Closed-walk bounds for the Γ-matrix Kitaev model on a five-coordinated tetragonal net, K = (2, 3, 1)

Spins 3/2, each with five anticommuting Hermitian matrices Γ that square to 1, sit on an infinite five-coordinated tetragonal net. Its 3D cell has eight sites (A1 to A8), and A2(1,1,0) is A2 shifted by (1,1,0) cells. Each cell's 20 bonds form three symmetry classes:
class 1, K₁ = 2: A1–A3, A1–A8, A2–A4, A2–A6, A3–A7, A4–A5, A5–A6, A7–A8 (making squares)
class 2, K₂ = 3: A1–A2, A1–A2(1,1,0), A3–A4(1,0,1), A3–A4(0,1,1), A5–A7, A5–A7(−1,−1,0), A6–A8(−1,0,−1), A6–A8(0,−1,−1) (making chains)
class 3, K₃ = 1: A1–A7(1,0,0), A2–A5(1,0,0), A3–A8(0,1,0), A4–A6(0,1,0) (making dimers)
A site uses a different Γ for each of its bonds in H = Σ K ΓᵢΓⱼ. Bound the ground-state energy per site, e, without assuming a flux sector.

Bounds are rounded outwards (lower ones down, upper ones up). Gaps come from the printed bounds.

Kitaev's mapping turns H into free Majorana fermions with conserved bond signs uᵢⱼ = −uⱼᵢ = ±1. For the best signs, e = −⟨|ε|⟩/2, averaged over the eigenvalues ε of Mᵢⱼ = iKuᵢⱼ. Row sums show |ε| ≤ 11. The moments μₙ = ⟨εⁿ⟩ count closed walks, and odd loops cancel against their reverses. Let w₁, w₂ be the mean product of iu around these loops, from −1 (π flux) to 1:
w₁: A1–A2–A5(1,0,0)–A7(1,0,0), four squares a cell
w₂: A1–A3–A7–A8, two squares a cell
With ΣK² = 27 at A1,
  μ₂ = 27
  μ₄ = 1263 + 36w₁ + 32w₂
  μ₆ = 69999 + 4752w₁ + 4416w₂ + 4590v
where −1 ≤ v ≤ 1 averages the 32 further loops a cell that 6 steps can trace.

Cauchy–Schwarz gives e ≥ −√μ₂/2 ≥ −2.5981. An even polynomial that touches t = |ε| from above at 4 and 8 uses more:
  180224 + 19200t² − 192t⁴ + t⁶ − 110592t = (t − 4)²(t − 8)²(176 + 24t + t²) ≥ 0.
Averaging gives 110592⟨|ε|⟩ ≤ 526127 − 2160w₁ − 1728w₂ + 4590v, which is at most 534605, at w₁ = −1, w₂ = −1 and v = 1. So e ≥ −534605/221184 > −2.4171.

For a trial sector, take u = 1 along each bond as listed, but −1 on A1–A8 and A3–A7, repeated in every cell. Then w₁ = −1 and w₂ = −1, and this sector has μ₄ = 1195 and μ₆ = 61533. Hölder's inequality gives e ≤ −√(μ₂³/μ₄)/2 ≤ −2.0292, and polynomials under |ε| of degree 8 and 32 give −2.2086 and −2.3302. An uncertified band sum is −2.3340.

Any even polynomial above |ε| on [0, 11] bounds e from below once every loop is given its worst flux. A linear program picks one of each degree, and Sturm's theorem checks it. The last two columns describe the uncertified optimum, and like the gap they use the loop relations.
degree | loop types | e ≥ | with loop relations | relative gap to −2.3302 | touches at t | w₁, w₂
2 | 0 | −2.5981 | −2.5981 | 11% | 5.2 | –
4 | 2 | −2.5055 | −2.5055 | 7.5% | 4.7, 11.0 | −1, −1
6 | 8 | −2.4122 | −2.3950 | 2.8% | 3.5, 7.9 | −1, 1
8 | 36 | −2.4022 | −2.3772 | 2.0% | 3.2, 7.4, 11.0 | −1, 1
10 | 293 | −2.3973 | −2.3546 | 1.0% | 2.5, 6.2, 8.5 | −1, −0.01
The 5630 loop relations at degree 10 are among the linear inequalities that follow when two loops' signs fix that of a third.

The best lower bound is the table's entry for degree 10 with loop relations, from a separate polynomial that isn't printed. So −2.3546 ≤ e ≤ −2.3302. The 0.0244 between the bounds is too wide for this energy argument to fix the sign of w₁ or w₂.